Raising a lower bound a few operators at a time: 3 electrons in 4 orbitals of Al₄⁺ as a flat three-armed star with edges of 2.95 Å

Al₄⁺, as a flat three-armed star (centre last) with edges of 2.95 Å. We keep 3 electrons in 4 localized ROHF/6-31G orbitals of the doublet, and freeze the other 48. Filled in the mean field: 1 = s(Al4). Half filled: 2 = σ(Al2–Al4–Al3). Empty: 3 = p(Al1), 4 = p(Al4).

Let a_p and b_p remove an up and a down electron from orbital p, and E_pq = a_p†a_q + b_p†b_q. Then H = Σ h_pq E_pq + ½ Σ (pq|rs) (E_pq E_rs − δ_qr E_ps) is defined by these rounded integrals, with h_pq = h_qp and (pq|rs) = (qp|rs) = (rs|pq). Any others are set to zero. That can drop small repulsion integrals, apart from their mean field, which we add to h. With that and the rounding, this H is only a model of the active space. Energies are in millihartree.
h11 = −1090, h22 = −790, h33 = −544, h44 = −787, h13 = −47, h14 = 6, h34 = 93
(11|11) = 322, (11|22) = 237, (11|33) = 178, (11|44) = 317, (22|22) = 217, (22|33) = 141, (22|44) = 226, (33|33) = 316, (33|44) = 188, (44|44) = 337
(12|12) = 47, (13|13) = 16, (14|14) = 63, (23|23) = 4, (24|24) = 10, (34|34) = 3
(11|13) = 31, (11|14) = −2, (22|13) = 21, (22|14) = −3, (33|13) = −31, (33|14) = 32, (33|34) = 6, (44|13) = 25, (44|14) = −8
(12|23) = 9, (12|24) = 3, (13|14) = −8, (14|34) = 7

E₀ is the lowest energy of this finite-basis H for N↑ = 2 up and N↓ = 1 down electrons. Write u_p = a_p†a_p and d_p = b_p†b_p for the occupations. ⟨H⟩ is linear in the moments, the expectation values of normal-ordered products, which make up the reduced density matrices (RDMs). As H is real, we can take the state to be real, so that a product and its adjoint have the same moment. Minimizing ⟨H⟩ over all values of the moments that meet a chosen set of necessary conditions is a semidefinite program, and gives a lower bound (the variational 2-RDM method, or bootstrap).

The N-representability conditions that we impose are:
- Sum rules: ⟨(N↑ − 2)X⟩ = ⟨(N↓ − 1)X⟩ = 0, where X is 1, a_p†a_q or b_p†b_q.
- Box bounds: a product of occupations has a moment between 0 and 1, and any other moment is within ±0.5.
- ⟨A†A⟩ ≥ 0 for each single operator A that is a product of one or two creators or annihilators.
- The square O†O has ⟨O†O⟩ ≥ 0 for every real combination O of the operators in a chosen basis, so that their moment matrix ⟨A†B⟩ is positive semidefinite. It has a block for each way of changing N↑ and N↓: a†a (with b†b and 1), a†b, b†a, aa, ba, bb, a†a†, a†b†, b†b†, a, b, a† and b†. Complete blocks give the P (pair), Q (hole pair) and G (particle–hole) conditions.

This H is small enough to diagonalize, so we do that first. To make a trial state, we take the main kets of the exact lowest state, and optimize and round their amplitudes. This trial state, which we don't normalize, gives an upper bound. In its kets, pq creates the singlet pair a_p†b_q† + a_q†b_p†, pp creates a_p†b_p†, and a lone p creates a_p†.
ψ = 500|11 2⟩ − 53|44 2⟩ + 16|34 2⟩ − 12|33 2⟩ + 11|23 1⟩ − 2|12 3⟩
Its energy is U ≈ −2228.961, and its correlation energy, counted from its first ket, is 8.0. The orbitals hold 1.97, 1.00, 0.00 and 0.02 electrons, each rounded separately. By the gap we mean U minus the lower bound, and by a gain or loss a rise or fall of the lower bound. We also solve with complete blocks beforehand, and use that bound and E₀ to judge our progress and decide when to stop.

We start with the operators that act on a single orbital:
Complete blocks: a, b, a†, b†
Block a†a: 1, u1, u2, u3, u4, d1, d2, d3, d4
Block a†b: a1†b1, a2†b2, a3†b3, a4†b4
Block b†a: b1†a1, b2†a2, b3†a3, b4†a4
Block ba: b1a1, b2a2, b3a3, b4a4
Block a†b†: a1†b1†, a2†b2†, a3†b3†, a4†b4†
The bound is then −2667.

At each step we look for single operators or small groups that would rule out the current minimizer, and shortlist them, mainly by cheap estimates that use ψ. We try each candidate by solving again, and keep the one that raises the bound most per operator. Those that we show or work through are picked afterwards: the winner, and a sample that favours large gains and violations. Choices are made before rounding, and ties or very near ties are broken arbitrarily. Gains, losses and computed bounds follow from the rounded gaps, so a very small gain or loss shows as zero. Moments, matrix entries, weights and other diagnostics are each rounded from unrounded values, so they can disagree in the last digits, or show as zero when small. Numbers are computed in floating point unless they are called proved. Proved bounds are rounded outwards, and the windows between them come from the printed numbers, as do percentages. By the minimizer we mean the optimal moments, taken near their analytic centre if they aren't unique.

In tables, O combines the new operators, and perhaps some already in the basis, so that its square has a negative average at the minimizer.

Steps 1 and 2, showing only what we keep:
step | gap | add | O | ⟨O†O⟩ | in ψ | gain
1 | 438 | a1†b3 | a1†b3 − a2†b2 | −1.0 | <0.01 | 82
2 | 356 | b1†b4 | b1†b4 − d2 | −1.0 | 0.01 | 78

The dual solution is a certificate: it writes ⟨H⟩ as the bound plus nonnegative terms, such as weighted squares. A term's slack is its value in ψ, so the slacks add up to the gap and show where the bound, or ψ, falls short. In a tight certificate, an operator's square can therefore have a large weight only if the operator nearly annihilates ψ. A certificate's split into squares isn't unique, so squares that we quote in different places can come from different splits.

Step 3. The gap is 277.8. We try 40 candidates, and show 8.
Terms with most slack, taking at most one from each block: 104(0.5 − ⟨u3b1†b3⟩) has 52; 76(0.5 + ⟨u3a1†a4⟩) has 38.
The off-diagonal moments that lower the minimizer's energy most, relative to ψ, are ⟨u3a1†a4⟩ = −0.5 (0.00 in ψ; coefficient 64 in ⟨H⟩, counting every term with this moment), ⟨d3a1†a4⟩ = −0.5 (0.00 in ψ; coefficient 64 in ⟨H⟩) and ⟨d1a1†a3⟩ = −0.5 (0.00 in ψ; coefficient 62 in ⟨H⟩).
add | O | ⟨O†O⟩ | in ψ | gain
a1†a4 | a1†a4 + d3 | −1.0 | 0.01 | 77.7
a1†a4, a4†a1, b4†b3 | u3 + 0.9 a1†a4 + 0.9 b4†b3 + 0.2 a4†a1 | −2.7 | 0.06 | 99.8
a4†a1 | d3 − d4 + 0.7 a4†a1 | −0.90 | 0.50 | 65.8
b1†b3 | b1†b3 − d2 | −1.0 | <0.01 | 69.2
b1†a3 | b1†a1 − b1†a3 | −1.2 | <0.01 | 72.1
b4†a1 | b4†a4 + 0.5 b4†a1 | −0.34 | 0.25 | 5.5
b1a3 | b2a2 + b1a3 | −1.0 | <0.01 | 72.0
a3†b1† | a1†b1† + a3†b1† | −1.2 | 0.03 | 34.9
We keep a1†a4, which moves an electron from p(Al4) to s(Al4). Since a1†a4 takes an electron from the nearly empty p(Al4), it nearly annihilates ψ, and its square averages to only 0.012 there. The new certificate has a1†a4 in the square of u3 + a1†a4 + 0.92 d3 − 0.13 d4 + …, with weight 38, and its cross terms with a1†a4 supply −10 of the coefficient −16 of ⟨d4a1†a4⟩ in ⟨H⟩.

Step 4. The gap is 200.1. We try 39 candidates, and show 10.
Slack in each block or other part of the certificate, leaving out any that rounds to zero: box bounds 197, a†a 1, a†b† 1, a 1.
Terms with most slack: 104(0.5 − ⟨u3b1†b3⟩) has 52.
Off the diagonal, the energy is lowered most by ⟨d1a1†a3⟩ = −0.5 (0.00 in ψ; coefficient 62 in ⟨H⟩), ⟨u3b1†b3⟩ = 0.5 (0.00 in ψ; coefficient −62 in ⟨H⟩), ⟨u4b1†b3⟩ = −0.5 (0.00 in ψ; coefficient 50 in ⟨H⟩) and ⟨d4b1†b3⟩ = −0.5 (0.00 in ψ; coefficient 36 in ⟨H⟩).
The minimizer has ⟨u1a3†a4⟩ = −0.5 (0.00 in ψ; coefficient 16 in ⟨H⟩), ⟨u1u3⟩ = 0.02 and ⟨u1u4⟩ = 0. For O = a3a1 + a4a1,
⟨O†O⟩ = ⟨u1u3⟩ + ⟨u1u4⟩ + 2⟨u1a3†a4⟩ = 0.02 + 0.00 − 1.00 = −0.98, against less than 0.01 in ψ.
Adding a3a1 and a4a1 would constrain ⟨u1a3†a4⟩, whose box-bound term has slack 8. They gain 8.0.
Other candidates:
add | O | ⟨O†O⟩ | in ψ | gain
a1†a3 | a1†a3 − d2 | −1.0 | <0.01 | 31.9
a3†a1 | b1†b4 + d2 − 0.7 a3†a1 | −0.91 | 0.45 | 22.5
a3†a4 | a3†a4 + d3 | −1.0 | 0.01 | 24.9
b1†b3 | b1†b3 − d2 | −1.0 | <0.01 | 76.9
a3†b1, a3†b4, a4†b3 | a3†b3 − 0.6 a3†b4 − 0.6 a4†b3 + 0.4 a3†b1 | −1.5 | 0.15 | 64.7
b1†a3 | b1†a1 − b1†a3 | −1.2 | <0.01 | 72.2
b4a1 | b4a1 + b2a2 | −1.0 | 0 | 3.4
b1a3 | b2a2 + b1a3 | −1.0 | <0.01 | 71.4
a3†b1† | a1†b1† + a3†b1† | −1.2 | 0.03 | 32.3
We keep b1†b3, which moves an electron from p(Al1) to s(Al4). Since b1†b3 takes an electron from the nearly empty p(Al1), it nearly annihilates ψ, and its square averages to only 0.0021 there. The new certificate has b1†b3 in the square of b1†b3 − 0.61 u3 + 0.1 d1 − 0.09 a1†a4 + …, with weight 86, and its cross terms with b1†b3 supply all of the coefficient −16 of ⟨a1†b3†b1a4⟩ in ⟨H⟩.

Step 5. The gap is 123.2. We try 36 candidates, and show 8.
Slack by part: box bounds 119, a†a 1, ba 1, a†b† 1, a 1.
Terms with most slack: 18(0.5 + ⟨a1†b3†b2a2⟩) has 9; 18(0.5 + ⟨a2†b2†b1a3⟩) has 9.
Off the diagonal, the energy is lowered most by ⟨d1a1†a3⟩ = −0.5 (0.00 in ψ; coefficient 62 in ⟨H⟩), ⟨u4a1†a3⟩ = −0.36 (0.00 in ψ; coefficient 36 in ⟨H⟩) and ⟨a1†a3⟩ = 0.14 (0.00 in ψ; coefficient −94 in ⟨H⟩).
The minimizer has ⟨d3a3†a4⟩ = −0.5 (0.00 in ψ; coefficient 12 in ⟨H⟩), ⟨u4⟩ = 0.03, ⟨d3⟩ = 0.01 and ⟨u3u4⟩ = 0. For O = a3†a4 + d3,
⟨O†O⟩ = [⟨u4⟩ − ⟨u3u4⟩] + ⟨d3⟩ + 2⟨d3a3†a4⟩ = 0.03 + 0.01 − 1.00 = −0.96, against 0.01 in ψ.
Adding a3†a4 would constrain ⟨u1a3†a4⟩, ⟨a3†b4†b1a4⟩ and ⟨d3a3†a4⟩, whose box-bound terms have slack 8 + 7 + 6 = 21. It gains 24.2.
Other candidates:
add | O | ⟨O†O⟩ | in ψ | gain
a1†a3 | a1†a3 − d2 | −1.0 | <0.01 | 32.1
b3†b1 | a1†a4 − 0.4 b3†b1 | −0.22 | 0.14 | 6.5
a1†b4 | a1†b4 − a2†b2 | −1.0 | 0.01 | 3.1
a1†b4, a3†b1 | a1†b4 − a2†b2 + 0.6 a3†b1 | −1.8 | 0.30 | 29.5
b1†a3 | b1†a1 − b1†a3 | −1.3 | <0.01 | 21.7
b1a3 | b2a2 + b1a3 | −1.0 | <0.01 | 20.5
a3†b1† | a1†b1† + a3†b1† | −1.2 | 0.03 | 20.6
We keep a1†a3, which moves an electron from p(Al1) to s(Al4).

Step 6. The gap is 91.1. We try 35 candidates, and show 10.
Slack by part: box bounds 87, a†a 1, ba 1, a†b† 1, a 1.
(a) The minimizer has ⟨a3†b4†b1a4⟩ = −0.5 (0.00 in ψ; coefficient 14 in ⟨H⟩), ⟨u3⟩ = 0.04, ⟨u4⟩ = 0.03, ⟨u3d1⟩ = 0.04 and ⟨u4d4⟩ = 0.02. For O = b1†a3 − b4†a4,
⟨O†O⟩ = [⟨u3⟩ − ⟨u3d1⟩] + [⟨u4⟩ − ⟨u4d4⟩] + 2⟨a3†b4†b1a4⟩ = 0.00 + 0.01 − 1.00 = −0.99, against less than 0.01 in ψ.
Adding b1†a3 would constrain ⟨a2†b1†b2a3⟩ and ⟨a3†b4†b1a4⟩, whose box-bound terms have slack 9 + 7 = 16. It gains 14.7.
(b) The minimizer has ⟨a1†b1†b4a3⟩ = 0.5 (0.03 in ψ; coefficient −16 in ⟨H⟩), ⟨u1⟩ = 0.97, ⟨d4⟩ = 0.02, ⟨u1u3⟩ = 0.04 and ⟨d1d4⟩ = 0. For O = b1†b4 − 0.4 a3†a1,
⟨O†O⟩ = [⟨d4⟩ − ⟨d1d4⟩] + 0.16[⟨u1⟩ − ⟨u1u3⟩] − 0.8⟨a1†b1†b4a3⟩ = 0.02 + 0.15 − 0.40 = −0.23, against 0.14 in ψ.
Adding a3†a1 would constrain ⟨a1†b1†b4a3⟩, whose box-bound term has slack 7. It gains 6.7.
Gains from other candidates: a3†a4 → 13.7; a4†a3 → 13.8; b4†b3 → 13.0; a3†b1 → 15.3; a4†b3 → 6.3; b3†a4 → 5.2; b1a3 → 16.7; a1†b3† → 15.8.
We keep b1a3, which takes a pair from s(Al4) and p(Al1).

Step 7. The gap is 74.4. We try 34 candidates, and show 7.
Terms with most slack: 18(0.5 + ⟨a1†b3†b2a2⟩) has 9; 18(0.5 + ⟨a2†b1†b2a3⟩) has 9; 16(0.5 − ⟨a1†b1†b4a3⟩) has 7.
Off the diagonal, the energy is lowered most by ⟨a1†b3†b2a2⟩ = −0.5 (0.00 in ψ; coefficient 18 in ⟨H⟩), ⟨a2†b1†b2a3⟩ = −0.5 (−0.03 in ψ; coefficient 18 in ⟨H⟩) and ⟨a1†b1†b4a3⟩ = 0.5 (0.03 in ψ; coefficient −16 in ⟨H⟩).
The minimizer has ⟨a3†b4†b1a4⟩ = −0.5 (0.00 in ψ; coefficient 14 in ⟨H⟩), ⟨d1⟩ = 0.97, ⟨d4⟩ = 0.02, ⟨u3d1⟩ = 0.03 and ⟨u4d4⟩ = 0.02. For O = a4†b4 − 0.4 a3†b1,
⟨O†O⟩ = [⟨d4⟩ − ⟨u4d4⟩] + 0.16[⟨d1⟩ − ⟨u3d1⟩] + 0.8⟨a3†b4†b1a4⟩ = 0.00 + 0.15 − 0.40 = −0.25, against 0.16 in ψ.
Adding a3†b1 would constrain ⟨a2†b1†b2a3⟩ and ⟨a3†b4†b1a4⟩, whose box-bound terms have slack 9 + 7 = 16. It gains 15.5.
Other candidates:
add | O | ⟨O†O⟩ | in ψ | gain
a3†a4 | a3†a4 + d3 | −1.0 | 0.01 | 13.7
a4†a1 | b1†b3 − 0.4 a4†a1 | −0.24 | 0.13 | 8.1
b4†b3 | a1†a4 + b4†b3 | −1.0 | 0.02 | 13.1
b3a1 | b3a1 + b2a2 | −1.0 | <0.01 | 16.1
a1†b3† | a1†b3† + a2†b2† | −0.95 | 0.012 | 15.8
a4†b3† | a1†b1† − 0.4 a4†b3† | −0.22 | 0.15 | 5.9
We keep b3a1, which takes a pair from s(Al4) and p(Al1). The new certificate has b3a1 in the square of b3a3 − 0.26 b1a3 − 0.25 b2a2 − 0.24 b3a1 + …, with weight 145, and its cross terms with b3a1 supply all of the coefficient 18 of ⟨a1†b3†b2a2⟩ in ⟨H⟩.

Step 8. The gap is 58.3. We try 34 candidates, and show 7.
Slack by part: box bounds 55, a†a 1, a†b† 1, a 1.
The minimizer has ⟨a1†b4†b2a2⟩ = −0.5 (0.00 in ψ; coefficient 6 in ⟨H⟩), ⟨u1⟩ = 0.98, ⟨u2⟩ = 0.97, ⟨d2⟩ = 0.00, ⟨d4⟩ = 0.02, ⟨u1d4⟩ = 0 and ⟨u2d2⟩ = 0.00. For O = a1†b4† + a2†b2†,
⟨O†O⟩ = [1 − ⟨u1⟩ − ⟨d4⟩ + ⟨u1d4⟩] + [1 − ⟨u2⟩ − ⟨d2⟩ + ⟨u2d2⟩] + 2⟨a1†b4†b2a2⟩ = 0.00 + 0.03 − 1.00 = −0.97, against less than 0.01 in ψ.
Adding a1†b4† would constrain ⟨a1†b4†b2a2⟩, whose box-bound term has slack 3. It gains 3.1.
Other candidates:
add | O | ⟨O†O⟩ | in ψ | gain
a3†a4 | a3†a4 + d3 | −1.0 | 0.01 | 13.7
b4†b1 | a1†a3 − 0.4 b4†b1 | −0.24 | 0.13 | 8.2
a1†b4 | a1†b4 − a2†b2 | −1.0 | 0.01 | 3.2
a3†b1 | a4†b4 − 0.4 a3†b1 | −0.25 | 0.16 | 15.5
b4a3 | b3a3 + b4a3 | −1.0 | <0.01 | 13.3
b3a4 | b3a3 + b3a4 | −1.0 | <0.01 | 12.9
We keep a3†b1, which moves an electron from s(Al4) to p(Al1) and flips its spin. The new certificate has a3†b1 in the square of a2†b2 + 0.78 a4†b4 − 0.33 a1†b1 − 0.09 a3†b1 + …, with weight 102, and its cross terms with a3†b1 supply all of the coefficient 18 of ⟨a2†b1†b2a3⟩ in ⟨H⟩.

Step 9. The gap is 42.8. We try 32 candidates, and show 9.
Terms with most slack: 16(0.5 − ⟨a1†b1†b4a3⟩) has 7; 16(0.5 − ⟨a1†b1†b3a4⟩) has 7.
(a) The minimizer has ⟨u3b3†b4⟩ = −0.5 (0.00 in ψ; coefficient 12 in ⟨H⟩), ⟨u3⟩ = 0.03, ⟨d3⟩ = 0.00 and ⟨d3d4⟩ = 0. For O = u3 + b4†b3,
⟨O†O⟩ = ⟨u3⟩ + [⟨d3⟩ − ⟨d3d4⟩] + 2⟨u3b3†b4⟩ = 0.03 + 0.00 − 1.00 = −0.97, against less than 0.01 in ψ.
Adding b4†b3 would constrain ⟨u3b3†b4⟩, whose box-bound term has slack 6.0. It gains 6.1.
(b) The minimizer has ⟨a3†b4†b1a4⟩ = −0.036 (0.00 in ψ; coefficient 14 in ⟨H⟩), ⟨u3d1⟩ = 0.023 (0.000 in ψ), ⟨u3⟩ = 0.027, ⟨u4⟩ = 0.026 and ⟨u4d4⟩ = 0.020. For O = b1†a3 − b4†a4,
⟨O†O⟩ = [⟨u3⟩ − ⟨u3d1⟩] + [⟨u4⟩ − ⟨u4d4⟩] + 2⟨a3†b4†b1a4⟩ = 0.004 + 0.006 − 0.072 = −0.062, against 0.0033 in ψ.
Adding b1†a3 gains 0.3.
(c) The minimizer has ⟨a1†b4†b2a2⟩ = −0.5 (0.00 in ψ; coefficient 6 in ⟨H⟩), ⟨u1⟩ = 0.98, ⟨u2⟩ = 0.97, ⟨d2⟩ = 0.00, ⟨d4⟩ = 0.02, ⟨u1d4⟩ = 0.00 and ⟨u2d2⟩ = 0.00. For O = a1†b4† + a2†b2†,
⟨O†O⟩ = [1 − ⟨u1⟩ − ⟨d4⟩ + ⟨u1d4⟩] + [1 − ⟨u2⟩ − ⟨d2⟩ + ⟨u2d2⟩] + 2⟨a1†b4†b2a2⟩ = 0.00 + 0.03 − 1.00 = −0.97, against less than 0.01 in ψ.
Adding a1†b4† would constrain ⟨a1†b4†b2a2⟩, whose box-bound term has slack 3.0. It gains 2.9.
Gains from other candidates: a1†a2 and b4†b2 → 2.9; a3†a1 → 6.4; a1†b4 → 8.7; a4†b1 → 10.2; b4†a3 → 5.6; b3a4 → 12.8.
We keep b3a4, which takes a pair from p(Al1) and p(Al4). The new certificate has b3a4 in the square of b3a4 − 0.09 b1a1 + 0.06 b3a3 + …, with weight 93, and its cross terms with b3a4 supply all of the coefficient −16 of ⟨a1†b1†b3a4⟩ in ⟨H⟩.

Step 10. The gap is 30.0. We try 31 candidates, and show 8.
Slack by part: box bounds 25.5, single operators 0.1, a†a 1.3, a†b 0.7, ba 0.8, a†b† 0.9, a 0.6, b 0.1.
Terms with most slack: 16(0.5 − ⟨a1†b1†b4a3⟩) has 7; 12(0.5 + ⟨u3b3†b4⟩) has 6.
Off the diagonal, the energy is lowered most by ⟨a1†b1†b4a3⟩ = 0.5 (0.03 in ψ; coefficient −16 in ⟨H⟩), ⟨u3b3†b4⟩ = −0.5 (0.00 in ψ; coefficient 12 in ⟨H⟩), ⟨a3†a4⟩ = −0.032 (−0.004 in ψ; coefficient 186 in ⟨H⟩) and ⟨a1†b1†b4a4⟩ = −0.14 (−0.10 in ψ; coefficient 126 in ⟨H⟩).
The minimizer has ⟨u3b3†b4⟩ = −0.5 (0.00 in ψ; coefficient 12 in ⟨H⟩), ⟨u3⟩ = 0.03, ⟨u3d3⟩ = 0.00 and ⟨u3d4⟩ = 0. For O = b3†a3 − b4†a3,
⟨O†O⟩ = [⟨u3⟩ − ⟨u3d3⟩] + [⟨u3⟩ − ⟨u3d4⟩] + 2⟨u3b3†b4⟩ = 0.03 + 0.03 − 1.00 = −0.94, against 0.001 in ψ.
Adding b4†a3 would constrain ⟨u3b3†b4⟩, whose box-bound term has slack 6.0. It gains 5.6.
Other candidates:
add | O | ⟨O†O⟩ | in ψ | gain
a3†a4 | a3†a4 + 0.9 b1†b4 + 0.7 u3 | −0.068 | 0.017 | 1.4
a4†a1 | b1†b3 − b1†b4 − 0.2 a4†a1 | −0.033 | 0.0074 | 1.3
b4†b3 | u3 + b4†b3 | −1.0 | <0.01 | 6.3
a1†b4 | a1†b4 − a2†b2 | −1.0 | 0.01 | 8.7
a3†b4 | a3†b3 − a3†b4 | −0.95 | 0.019 | 5.8
b4a3 | b3a3 + b4a3 | −1.0 | <0.01 | 13.4
a1†b4† | a1†b4† + a2†b2† | −1.0 | <0.01 | 3.0
We keep b4a3, which takes a pair from p(Al1) and p(Al4).

Step 11. The gap is 16.57. We try 30 candidates, and show 7.
Off the diagonal, the energy is lowered most by ⟨a3†a4⟩ = −0.032 (−0.004 in ψ; coefficient 186 in ⟨H⟩), ⟨a1†b1†b4a4⟩ = −0.14 (−0.10 in ψ; coefficient 126 in ⟨H⟩), ⟨a1†b2†b4a2⟩ = −0.5 (0.00 in ψ; coefficient 6 in ⟨H⟩) and ⟨a1†b4†b2a2⟩ = −0.5 (0.00 in ψ; coefficient 6 in ⟨H⟩).
The minimizer has ⟨a3†a4⟩ = −0.032 (−0.004 in ψ; coefficient 186 in ⟨H⟩), ⟨u3a1†a4⟩ = −0.023 (0.000 in ψ; coefficient 64 in ⟨H⟩), ⟨u3u4⟩ = 0.012 (0.000 in ψ), ⟨u3⟩ = 0.032, ⟨u4⟩ = 0.03, ⟨u1u3⟩ = 0.019 and ⟨u4a1†a3⟩ = 0.007. For O = a4†a3 − 0.8 a1†a3 + 0.7 u4,
⟨O†O⟩ = [⟨u3⟩ − ⟨u3u4⟩] + 0.64[⟨u3⟩ − ⟨u1u3⟩] + 0.49⟨u4⟩ + 1.6⟨u3a1†a4⟩ + 1.4⟨a3†a4⟩ − 1.12⟨u4a1†a3⟩ = 0.020 + 0.008 + 0.015 − 0.037 − 0.045 − 0.008 = −0.047, against 0.0035 in ψ.
Adding a4†a3 gains 1.40.
Other candidates:
add | O | ⟨O†O⟩ | in ψ | gain
a1†b4 | a1†b4 − a2†b2 | −1.0 | 0.01 | 3.07
a4†b1 | a2†b2 − 0.4 a4†b1 | −0.24 | 0.16 | 3.09
b1†a2, b2†a4 | b1†a2 − b2†a4 | −1.0 | 0.03 | 2.88
b4a1 | b4a1 + b2a2 | −1.0 | 0 | 3.16
b1a4 | b2a2 + b1a4 | −1.0 | 0 | 3.57
a1†b4† | a1†b4† + a2†b2† | −1.0 | <0.01 | 2.94
We keep b1a4, which takes a pair from s(Al4) and p(Al4).

Step 12. The gap is 13.00. We try 28 candidates, and show 9.
Terms with most slack: 6.0(0.5 + ⟨a1†b2†b4a2⟩) has 3.0; 6.0(0.5 + ⟨a1†b4†b2a2⟩) has 3.0.
The minimizer has ⟨a2†b1†b2a4⟩ = −0.5 (0.00 in ψ; coefficient 6 in ⟨H⟩), ⟨u2⟩ = 0.96, ⟨u4⟩ = 0.03, ⟨u2d2⟩ = 0.00 and ⟨u4d1⟩ = 0.00. For O = b1†a4 − 0.4 b2†a2,
⟨O†O⟩ = [⟨u4⟩ − ⟨u4d1⟩] + 0.16[⟨u2⟩ − ⟨u2d2⟩] + 0.8⟨a2†b1†b2a4⟩ = 0.03 + 0.15 − 0.40 = −0.22, against 0.17 in ψ.
Adding b1†a4 would constrain ⟨a2†b1†b2a4⟩, whose box-bound term has slack 3.0. It gains 1.98.
Other candidates:
add | O | ⟨O†O⟩ | in ψ | gain
a1†a2, b2†b4 | a1†a2 + b2†b4 | −1.0 | 0.03 | 2.89
a1†a2, b4†b2 | a1†a2 + b4†b2 | −1.0 | 0.02 | 2.95
a2†a1, b4†b2 | a2†a1 + b4†b2 | −1.0 | <0.01 | 2.93
a3†a4 | a3†a4 + 0.9 d2 + 0.6 u3 | −0.040 | 0.0092 | 1.89
a1†b4 | a1†b4 − a2†b2 | −1.0 | 0.01 | 3.04
a4†b1 | a2†b2 − 0.4 a4†b1 | −0.24 | 0.16 | 3.00
b4a1 | b4a1 + b2a2 | −1.0 | 0 | 3.10
a1†b4† | a1†b4† + a2†b2† | −1.0 | <0.01 | 2.94
We keep b4a1, which takes a pair from s(Al4) and p(Al4).

Step 13. The gap is 9.90. We try 26 candidates, and show 11.
(a) The minimizer has ⟨a1†b2†b4a2⟩ = −0.5 (0.00 in ψ; coefficient 6 in ⟨H⟩), ⟨u1d2⟩ = 0.00 and ⟨u2d4⟩ = 0.01. For O = b2a1 + b4a2,
⟨O†O⟩ = ⟨u1d2⟩ + ⟨u2d4⟩ + 2⟨a1†b2†b4a2⟩ = 0.00 + 0.01 − 1.00 = −0.99, against 0.01 in ψ.
Adding b2a1 and b4a2 would constrain ⟨a1†b2†b4a2⟩, whose box-bound term has slack 3.0. They gain 2.97, though neither helps alone.
(b) The minimizer has ⟨a1†b1†b4a4⟩ = −0.14 (−0.10 in ψ; coefficient 126 in ⟨H⟩) and ⟨d1b3†b4⟩ = −0.010 (0.000 in ψ; coefficient 16 in ⟨H⟩). For A = b1†b4, B = b1†b3, C = u3 and D = a4†a1,
⟨A†A⟩ = ⟨d4⟩ − ⟨d1d4⟩ = 0.022
⟨A†B⟩ = ⟨b3†b4⟩ − ⟨d1b3†b4⟩ = −0.0013, ⟨B†B⟩ = ⟨d3⟩ − ⟨d1d3⟩ = 0.006
⟨A†C⟩ = ⟨u3b1†b4⟩ = −0.009, ⟨B†C⟩ = ⟨u3b1†b3⟩ = 0.003, ⟨C†C⟩ = ⟨u3⟩ = 0.032
⟨A†D⟩ = ⟨a1†b1†b4a4⟩ = −0.143, ⟨B†D⟩ = ⟨a1†b1†b3a4⟩ = 0.058, ⟨C†D⟩ = ⟨u3a1†a4⟩ = −0.022, ⟨D†D⟩ = ⟨u1⟩ − ⟨u1u4⟩ = 0.97
So O = A − 0.7B + 0.4C + 0.2D has ⟨O†O⟩ = −0.015, against 0.0082 in ψ.
Adding a4†a1 gains 0.91.
(c) The minimizer has ⟨d2⟩ = 0.00, ⟨d4⟩ = 0.02, ⟨u1d4⟩ = 0.00 and ⟨u2d2⟩ = 0.00. For O = a1†b4 − a2†b2,
⟨O†O⟩ = [⟨d4⟩ − ⟨u1d4⟩] + [⟨d2⟩ − ⟨u2d2⟩] + 2⟨a1†b2†b4a2⟩ = 0.02 + 0.00 − 1.00 = −0.98, against 0.01 in ψ.
Adding a1†b4 would constrain ⟨a1†b2†b4a2⟩, whose box-bound term has slack 3.0. It gains 3.15.
Gains from other candidates: a1†a2 and b4†b2 → 2.96; a3†a4 → 1.92; a4†a2 and b1†b2 → 2.60; a4†a3 → 1.97; b4†b1 → 1.25; a4†b1 → 3.02; b1†a4 → 1.99; b1a2 and b2a4 → 2.59.
We keep a1†b4, which moves an electron from p(Al4) to s(Al4) and flips its spin. The operator a1†b4 + 2.8 a1†b3 takes an electron from the combination of orbitals φ4 + 2.8φ3 (where φ_p is orbital p), which holds only 0.001 down electrons. So its square averages to only 0.0015 in ψ, against 0.012 for a1†b4 alone. The new certificate has a1†b4 in the square of a1†b3 + 0.43 a1†b4 − 0.11 a4†b4 − 0.03 a2†b2 + …, with weight 233, and its cross terms with a1†b4 supply all of the coefficient 6 of ⟨a1†b2†b4a2⟩ in ⟨H⟩.

Step 14. The gap is 6.75. We try 24 candidates, and show 9.
Terms with most slack: 6.0(0.5 + ⟨a2†b1†b2a4⟩) has 3.0; the square of u3 + 0.94 d3 + 0.94 a1†a4 + 0.62 b1†b4 + … with weight 40 has 1.0; the square of b4a4 − 0.43 b4a3 − 0.4 b3a4 + 0.32 b3a3 + … with weight 135 has 0.8.
(a) The minimizer has ⟨u3a1†a4⟩ = −0.022 (0.000 in ψ; coefficient 64 in ⟨H⟩), ⟨a3†a4⟩ = −0.031 (−0.004 in ψ; coefficient 186 in ⟨H⟩), ⟨u1u3⟩ = 0.022 (0.001 in ψ), ⟨u3⟩ = 0.033, ⟨u4⟩ = 0.03, ⟨u3u4⟩ = 0.011 and ⟨u4a1†a3⟩ = 0.006. For O = a4†a3 − 0.9 a1†a3 + 0.7 u4,
⟨O†O⟩ = [⟨u3⟩ − ⟨u3u4⟩] + 0.81[⟨u3⟩ − ⟨u1u3⟩] + 0.49⟨u4⟩ + 1.8⟨u3a1†a4⟩ + 1.4⟨a3†a4⟩ − 1.26⟨u4a1†a3⟩ = 0.022 + 0.009 + 0.015 − 0.040 − 0.043 − 0.008 = −0.045, against 0.0037 in ψ.
Adding a4†a3 gains 2.10.
(b) The minimizer has ⟨a2†b1†b2a4⟩ = −0.5 (0.00 in ψ; coefficient 6 in ⟨H⟩), ⟨u2⟩ = 0.96, ⟨u2d2⟩ = 0.00 and ⟨u4d1⟩ = 0.00. For O = b1†a4 − 0.4 b2†a2,
⟨O†O⟩ = [⟨u4⟩ − ⟨u4d1⟩] + 0.16[⟨u2⟩ − ⟨u2d2⟩] + 0.8⟨a2†b1†b2a4⟩ = 0.03 + 0.15 − 0.40 = −0.22, against 0.17 in ψ.
Adding b1†a4 would constrain ⟨a2†b1†b2a4⟩, whose box-bound term has slack 3.0. It gains 2.02.
(c) The minimizer has ⟨d1⟩ = 0.97 and ⟨d2⟩ = 0.00. For O = a2†b2 − 0.4 a4†b1,
⟨O†O⟩ = [⟨d2⟩ − ⟨u2d2⟩] + 0.16[⟨d1⟩ − ⟨u4d1⟩] + 0.8⟨a2†b1†b2a4⟩ = 0.00 + 0.16 − 0.40 = −0.24, against 0.16 in ψ.
Adding a4†b1 would constrain ⟨a2†b1†b2a4⟩, whose box-bound term has slack 3.0. It gains 3.76.
Gains from other candidates: a2†a4 and b2†b1 → 2.20; a4†a2 and b1†b2 → 2.59; b4†b3 → 0.50; a3†b4 → 0.42; b1a2 and b2a4 → 2.60; a3†b4† → 0.54.
We keep a4†b1, which moves an electron from s(Al4) to p(Al4) and flips its spin. To see why a1†b4 and a4†b1 go together, note that a1†b4|44 2⟩ = −a4†b1|11 2⟩. These kets have amplitudes −53 and 500 in ψ, so they cancel in a1†b4 − 0.11 a4†b1. Its square averages to 0.0010 in ψ, against 0.012 for a1†b4 alone. The new certificate has a4†b1 in the square of a1†b4 − 0.2 a1†b3 − 0.16 a4†b1 + 0.07 a2†b2 + …, with weight 258, and its cross terms with a4†b1 supply all of the coefficient 6 of ⟨a2†b1†b2a4⟩ in ⟨H⟩.

If a square averages to −v at the minimizer, forcing it up to zero should raise the bound by about kv²/2, where k is its stiffness. A new operator often gains more than that, since it allows other squares too. One extra solve gives the stiffness of every square: 1/k = gᵀ(∇²Φ)⁻¹g, where g is the gradient of that average with respect to the independent moments, and Φ = −μ Σ log det is the interior-point solver's barrier, summed over the blocks and scalar inequalities, at the central path's point with μ = gap/200. These estimates can be a poor guide, so we leave them out at steps where box bounds account for much of the gap, and out of a step's table, or its set of worked examples, if that has an estimate far above the gap.

Step 15. The gap is 2.994. We try 23 candidates, and show 10.
add | lowest eigenvector of the enlarged matrix | eigenvalue −v | eigenvector's square in ψ | k | kv²/2 | gain
a3†a4 | 0.6 a3†a4 + 0.5 d2 + 0.3 u3 − 0.3 d1 + … | −0.038 | 0.0047 | 350 | 0.25 | 1.621
a4†a1 | 0.7 b1†b4 − 0.4 b1†b3 + 0.3 a1†a4 + 0.1 a4†a1 + … | −0.013 | 0.0054 | 11000 | 0.93 | 0.983
a4†a3 | 0.6 a4†a3 + 0.4 d2 − 0.4 a1†a3 + 0.3 u4 + … | −0.043 | 0.0012 | 500 | 0.46 | 1.984
b4†b1 | 0.8 a1†a4 + 0.4 u3 − 0.2 a1†a3 + 0.1 b4†b1 + … | −0.014 | 0.0036 | 11000 | 1.1 | 1.086
a4†b3 | 0.9 a4†b3 − 0.3 a3†b3 − 0.3 a2†b2 + 0.07 a1†b4 + … | −0.0014 | 0.00014 | 0.45 | <0.001 | 0.094
b4†a3 | 0.8 b4†a4 + 0.6 b4†a3 + … | −0.012 | 0.0004 | 8000 | 0.58 | 1.118
a2†a3†, a2†a4† | 0.8 a2†a3† − 0.6 a2†a4† | −0.017 | 0.0002 | 3600 | 0.52 | 1.555
a3†b4† | 0.9 a1†b1† + 0.3 a2†b2† + 0.1 a4†b4† − 0.03 a3†b4† + … | −0.0010 | 0.0021 | 170000 | 0.085 | 0.107
a4†b1† | 0.7 a1†b1† − 0.7 a4†b1† + 0.2 a2†b2† + 0.1 a4†b4† + … | −0.0031 | 0.0022 | 7200 | 0.035 | 0.100
a4†b3† | 0.9 a1†b1† + 0.3 a2†b2† + 0.1 a4†b4† − 0.06 a4†b3† + … | −0.0032 | 0.0028 | 86000 | 0.44 | 0.420
We keep a4†a3, which moves an electron from p(Al1) to p(Al4).

Step 16. The gap is 1.010. We try 22 candidates, and show 8.
Terms with most slack: the square of d3 + 0.64 d4 + 0.4 u1 − 0.76 + … with weight 104 has 0.26; the square of a2†b2 − 0.36 a1†b4 − 0.27 a4†b4 − 0.21 a1†b3 + … with weight 131 has 0.23; the square of a1†b1† + 0.51 a2†b2† + 0.11 a4†b4† + 0.03 a3†b3† with weight 87 has 0.18.
(a) The minimizer has ⟨d2b3†b4⟩ = 0.0076 (0.000 in ψ; coefficient 0 in ⟨H⟩), ⟨d2⟩ = 0.004, ⟨d3⟩ = 0.003 and ⟨d3d4⟩ = 0. For O = d2 − b4†b3,
⟨O†O⟩ = ⟨d2⟩ + [⟨d3⟩ − ⟨d3d4⟩] − 2⟨d2b3†b4⟩ = 0.0040 + 0.0030 − 0.0152 = −0.0082, against 0.0027 in ψ.
Adding b4†b3 would give the enlarged matrix the lowest eigenvalue −0.0094, whose eigenvector's square has stiffness 4300, which suggests a gain of 0.19. It gains 0.329.
(b) The minimizer has ⟨d1b3†b4⟩ = −0.008 (0.000 in ψ; coefficient 16 in ⟨H⟩). For A = b1†b3, B = b1†b4 and C = a4†a1,
⟨A†A⟩ = ⟨d3⟩ − ⟨d1d3⟩ = 0.0034
⟨A†B⟩ = ⟨b3†b4⟩ − ⟨d1b3†b4⟩ = 0.0019, ⟨B†B⟩ = ⟨d4⟩ − ⟨d1d4⟩ = 0.0144
⟨A†C⟩ = ⟨a1†b1†b3a4⟩ = 0.041, ⟨B†C⟩ = ⟨a1†b1†b4a4⟩ = −0.110, ⟨C†C⟩ = ⟨u1⟩ − ⟨u1u4⟩ = 0.97
So O = A − B − 0.2C has ⟨O†O⟩ = −0.0076, against 0.0074 in ψ.
Adding a4†a1 would give eigenvalue −0.0080 and stiffness 13000, so we expect 0.42. It gains 0.336.
(c) The minimizer has ⟨a1†b1†b2a2⟩ = −0.007 (0.000 in ψ; coefficient 94 in ⟨H⟩) and ⟨u1d2⟩ = 0.0039 (0.0007 in ψ). For A = a1†b2 and B = a2†b1,
⟨A†A⟩ = ⟨d2⟩ − ⟨u1d2⟩ = 0
⟨A†B⟩ = −⟨a1†b1†b2a2⟩ = 0.0072, ⟨B†B⟩ = ⟨d1⟩ − ⟨u2d1⟩ = 0.012
So O = A − 0.5B has ⟨O†O⟩ = −0.0042, against 0 in ψ.
Adding a1†b2 and a2†b1 would give eigenvalue −0.0034 and stiffness 75000, so we expect 0.43. They gain 0.391, though neither helps alone.
Gains from other candidates: b3†b4 → 0.298; a4†b3 → 0.027; b2b1 and b4b2 → 0.210; a3†b4† → 0.154; a4†b3† → 0.144.
We keep a4†a1, which moves an electron from s(Al4) to p(Al4). Note that b1†b4|44 2⟩ = a4†a1|11 2⟩. These kets have amplitudes −53 and 500 in ψ, so they cancel in b1†b4 + 0.11 a4†a1. Its square averages to 0.0010 in ψ, against 0.012 for b1†b4 alone.

Step 17. The gap is 0.674. We try 22 candidates, and show 12.
(a) The minimizer has ⟨a1†b1†b2a2⟩ = −0.005 (0.000 in ψ; coefficient 94 in ⟨H⟩) and ⟨u1d2⟩ = 0.0032 (0.0007 in ψ). For A = a1†b2 and B = a2†b1,
⟨A†A⟩ = ⟨d2⟩ − ⟨u1d2⟩ = 0
⟨A†B⟩ = −⟨a1†b1†b2a2⟩ = 0.0053, ⟨B†B⟩ = ⟨d1⟩ − ⟨u2d1⟩ = 0.008
So O = A − 0.5B has ⟨O†O⟩ = −0.0033, against 0 in ψ.
Adding a1†b2 and a2†b1 would give eigenvalue −0.0027 and stiffness 95000, so we expect 0.35. They gain 0.304, though neither helps alone.
(b) The minimizer has ⟨d1a1†a4⟩ = 0.004 (0.000 in ψ; coefficient −4 in ⟨H⟩) and ⟨a1†b1†b2a2⟩ = −0.005 (0.000 in ψ; coefficient 94 in ⟨H⟩). For A = a1†b1†, B = a4†b1†, C = a2†b2† and D = a4†b4†,
⟨A†A⟩ = 1 − ⟨u1⟩ − ⟨d1⟩ + ⟨u1d1⟩ = 0.0155
⟨A†B⟩ = −⟨a1†a4⟩ + ⟨d1a1†a4⟩ = 0.0040, ⟨B†B⟩ = 1 − ⟨u4⟩ − ⟨d1⟩ + ⟨u4d1⟩ = 0.0031
⟨A†C⟩ = ⟨a1†b1†b2a2⟩ = −0.0053, ⟨B†C⟩ = ⟨a2†b2†b1a4⟩ = 0.0001, ⟨C†C⟩ = 1 − ⟨u2⟩ − ⟨d2⟩ + ⟨u2d2⟩ = 0.009
⟨A†D⟩ = ⟨a1†b1†b4a4⟩ = −0.107, ⟨B†D⟩ = −⟨b1†b4⟩ + ⟨u4b1†b4⟩ = 0.003, ⟨C†D⟩ = ⟨a2†b2†b4a4⟩ = 0.001, ⟨D†D⟩ = 1 − ⟨u4⟩ − ⟨d4⟩ + ⟨u4d4⟩ = 0.98
So O = A − 0.8B + 0.5C + 0.1D has ⟨O†O⟩ = −0.0040, against 0.0033 in ψ.
Adding a4†b1† would give eigenvalue −0.0027 and stiffness 9300, so we expect 0.034. It gains 0.043.
(c) The minimizer has ⟨a2†b1†b2a3⟩ = −0.053 (−0.026 in ψ; coefficient 18 in ⟨H⟩), ⟨u2d1⟩ = 0.97 and ⟨u3d2⟩ = 0. For O = b2a3 + 0.05 b1a2,
⟨O†O⟩ = ⟨u3d2⟩ + 0.0025⟨u2d1⟩ + 0.1⟨a2†b1†b2a3⟩ = 0.0000 + 0.0024 − 0.0053 = −0.0029, against 0.00057 in ψ.
Adding b1a2 and b2a3 would give eigenvalue −0.0029 and stiffness 32000, so we expect 0.13. They gain 0.170, though neither helps alone.
Gains from other candidates: a3†a1 → 0.150; b4†b1 → 0.142; b4†b3 → 0.057; b1†a3 and b1†a4 → 0.248; b4†a3 → 0.030; b2a1, b2a3 and b2a4 → 0.210; b1a2, b2a3 and b2a4 → 0.368; a3†b4† → 0.124; a4†b3† → 0.101.
We keep a1†b2 and a2†b1.

Step 18. The gap is 0.370. We try 22 candidates, and show 6.
add | eigenvector | −v | in ψ | k | kv²/2 | gain
a3†a1 | 0.7 b1†b4 − 0.6 b1†b3 − 0.2 d2 − 0.04 a3†a1 + … | −0.0013 | 0.00007 | 130000 | 0.11 | 0.086
b4†b1 | 0.8 a1†a4 − 0.3 d1 + 0.3 d2 + 0.08 b4†b1 + … | −0.0026 | 0.0010 | 13000 | 0.044 | 0.081
a3†b4 | 0.6 a1†b1 − 0.5 a4†b4 + 0.4 a3†b3 + 0.3 a3†b4 + … | −0.00025 | 0.000052 | 1.1 | <0.001 | 0.009
a4†b2 | 0.7 a4†b2 − 0.7 a1†b2 + 0.09 a2†b1 | −0.0021 | 0.00033 | 11000 | 0.024 | 0.017
b1†a3 | b1†a3 + 0.1 b3†a3 + 0.1 b1†a1 + 0.1 b4†a4 + … | −0.00014 | 0.0022 | 27000 | <0.001 | 0.000
b1a2, b2a3, b2a4 | 0.9 b2a3 + 0.5 b2a4 + 0.05 b1a2 | −0.0040 | 0.00077 | 14000 | 0.11 | 0.272
We keep b1a2, b2a3 and b2a4. Note that b2a3|23 1⟩ = −b1a2|11 2⟩ and b2a3|12 3⟩ = b1a2|11 2⟩. In ψ, |23 1⟩, |12 3⟩ and |11 2⟩ have amplitudes 11, −2 and 500, so they cancel in b2a3 + 0.026 b1a2. Its square averages to less than 0.0000001 in ψ, against 0.00067 for b2a3 alone. The new certificate has b1a2 in the square of b2a3 + 0.51 b2a4 + 0.03 b1a2, with weight 190, and its cross terms with b1a2 supply 11 of the coefficient 18 of ⟨a2†b1†b2a3⟩ in ⟨H⟩.

With 21 operators added, the bound is −2229.059 and the gap is 0.098. We stop here, because little is left to gain in this way.

To judge what completing one block would gain, we can add up kv²/2 over the negative eigenvectors that it would have at the last minimizer:
block | lowest eigenvalue | Σ kv²/2 | gain
a†a | −0.0033 | 0.37 | 0.088
a†b | −0.0018 | 0.043 | 0.024
b†a | −0.0018 | 0.035 | 0.018
aa | −0.00083 | 0.012 | 0.014
ba | −0.0018 | <0.001 | 0.021
bb | −0.0016 | 0.32 | 0.052
a†a† | −0.00083 | 0.012 | 0.014
a†b† | −0.0017 | 0.040 | 0.019
b†b† | 0.0018 | 0 | 0.000
Completing every block, which gives all of P, Q and G, would leave a gap of 0.007. Adding the T1 and T2 conditions as well, ⟨O†O + OO†⟩ ≥ 0 for every cubic O, would leave 0.007.

To see which of the first 17 choices still matter, we take each out of the final basis in turn:
operators | gain when added | loss if removed now
a1†b3 | 82 | 9.77
b1†b4 | 78 | 45.9
a1†a4 | 77.7 | 0.041
b1†b3 | 76.9 | 13.97
a1†a3 | 32.1 | 1.885
b1a3 | 16.7 | 9.27
b3a1 | 16.1 | 16.35
a3†b1 | 15.5 | 0.634
b3a4 | 12.8 | 0.221
b4a3 | 13.4 | 6.72
b1a4 | 3.57 | 3.37
b4a1 | 3.10 | 3.15
a1†b4 | 3.15 | 4.02
a4†b1 | 3.76 | 0.886
a4†a3 | 1.984 | 0.447
a4†a1 | 0.336 | 0.193
a1†b2, a2†b1 | 0.304 | 0.208

Call an orbital full if it holds over 1.5 electrons in ψ, empty if under 0.5, and otherwise half-full. This is what the bound loses when a whole class of operators is taken out of the basis, leaving aside the constant and any linear operators:
takes electrons from | puts them into | operators | loss
full | full | 4 | 47.1
empty | full | 6 | 86.3
half-full | half-full | 4 | 73.0
empty | empty | 9 | 14.68
full | empty | 3 | 1.342
half-full | full | 1 | 0.208
full | half-full | 1 | 0.208
full, full | – | 1 | 0.811
empty, full | – | 4 | 32.7
full, half-full | – | 1 | 0.198
half-full, half-full | – | 1 | 24.89
empty, half-full | – | 2 | 0.272
empty, empty | – | 4 | 17.83
– | full, full | 1 | 0.000
– | half-full, half-full | 1 | 0.000
– | empty, empty | 2 | 0.000

For a proof in whole numbers, we take the conditions that we chose, and leave out operators or split blocks wherever that loses little. We then search for whole numbers near their sum-of-squares certificate for 100⟨H⟩, by lattice reduction and simulated annealing. Each Gram matrix Z below is given by its lower triangle. It is positive semidefinite, since in Gaussian elimination every pivot is positive, and so Σ Z_AB ⟨A†B⟩ ≥ 0.

1: 19048
d4: −16228 14664
d3: −15061 13722 13162
u1: −9957 9323 8863 6183
d1: −9099 6936 6222 3798 5286
a1†a3: 1213 −2849 −3425 −2661 1409 5030
u3: −6419 4815 4281 2676 3729 1200 2735
a4†a3: −1279 2287 2770 2039 −737 −3585 −678 2624
b1†b4: −4611 3703 3800 2335 2259 −460 1622 577 1787
b1†b3: 83 600 252 425 −475 −769 −435 352 −800 1206
u4: −2846 1912 1855 1015 1814 648 1305 −284 1003 −591 824
a1†a4: 1014 −1261 −1392 −967 −55 1239 35 −921 −335 −126 0 349
a4†a1: −471 354 378 223 245 −21 180 48 214 −129 124 −30 27
Pivots: 19048, 839, 307, 105, 0.06, 58, 23, 10, 41, 24, 3.2, 1.0, 0.003

a1†b3: 47852
a1†b4: 10100 40556
a2†b2: −900 −300 17818
a1†b1: −109 2272 −4700 14892
a4†b4: 4294 359 −1000 −5409 4686
a3†b3: 4109 57 −400 −5208 4524 4401
a4†b1: 467 −4005 −11 −196 80 107 443
a3†b1: −783 1084 −500 123 25 1 −141 70
Pivots: 47852, 38424, 17801, 13516, 1917, 5.5, 0.02, 0.008

a1†b2: 15129
a2†b1: −4564 1380
Pivots: 15129, 3.2

b3a3: 37172
b4a4: 300 21503
b3a1: 2334 700 19650
b4a1: 0 766 10100 14520
b1a4: 0 −1423 −674 1226 12947
b2a2: 400 1000 900 300 300 11140
b3a4: 7454 0 4514 4994 991 0 10509
b4a3: 600 7337 57 3249 725 0 4824 10441
b1a3: −4764 123 −2839 −340 10220 900 −245 1878 9199
b1a1: 817 2081 466 37 −286 136 −204 284 −286 254
Pivots: 37172, 21501, 19482, 9282, 12556, 11036, 7231, 4895, 11, 0.02

b2a3: 13346
b2a4: 9624 7267
b1a2: 400 289 12
Pivots: 13346, 327, 0.01

Sum rules: (N↑ − 2)(−61020 + 10561 u1 + 2400 a1†a3 − 1200 a1†a4 + 8439 u2 + 5261 u3 + 13161 u4 + 15527 d1 + 4200 b1†b3 − 600 b1†b4 + 15084 d2 + 4540 d3 + 13059 d4) + (N↓ − 1)(−81819 + 23715 u1 + 4200 a1†a3 − 600 a1†a4 + 9541 u2 − 14330 u3 − 19248 a3†a4 − 9081 d1 + 2400 b1†b3 − 1200 b1†b4 − 694 d2 − 22805 d3 − 14705 d4)
Subtract the averages of all these from 100⟨H⟩. For example, these coefficients of 100⟨H⟩ split as follows:
⟨a3†a4⟩: 18600 = −648 (a†a) + 19248 (sum rules)
⟨b1†b3⟩: −9400 = −784 (a†a) − 216 (a†b) − 8400 (sum rules)
⟨b3†b4⟩: 18600 = −1600 (a†a) + 20200 (a†b)
⟨u1b1†b3⟩: 6200 = 850 (a†a) + 218 (a†b) + 932 (ba) + 4200 (sum rules)
⟨a1†b1†b3a3⟩: 3200 = 1566 (a†b) + 1634 (ba)
⟨a1†b1†b4a3⟩: −1600 = −2168 (a†b) + 568 (ba)
⟨a1†b1†b3a4⟩: −1600 = −258 (a†a) − 934 (a†b) − 408 (ba)
⟨a1†b1†b4a4⟩: 12600 = 428 (a†a) + 8010 (a†b) + 4162 (ba)
⟨u2b1†b3⟩: 4200 = 4200 (sum rules)
⟨a2†b1†b2a3⟩: 1800 = 1000 (a†b) + 800 (ba)
The remainder is −222907 + 40⟨d2⟩ + 56⟨u1u3⟩ + 24⟨u1u4⟩ + 30⟨u1d2⟩ + 21⟨u1d3⟩ + 2316⟨u1d4⟩ + 3753⟨u2d2⟩ + 19⟨u2d3⟩ + 92⟨u3u4⟩ + 16⟨u3d1⟩ + 57⟨u3d3⟩ + 41⟨u4d1⟩ + 249⟨u4d2⟩ + 41⟨u4d3⟩ + 28775⟨d1d2⟩ + 36848⟨d1d3⟩ + 37101⟨d1d4⟩ + 37199⟨d2d3⟩ + 36999⟨d2d4⟩ + 28566⟨d3d4⟩, which by the box bounds is at least −222907.
So E₀ ≥ −222907/100. The computed bound was −2229.059, so this shorter proof gives up 0.011.

With the trial state, we have proved −2229.070 ≤ E₀ ≤ −2228.961, a window of 0.109, or 1.4% of ψ's correlation energy. Our earlier diagonalization gave E₀ ≈ −2228.968, so the lower bound is off by 0.102 and the upper by 0.007.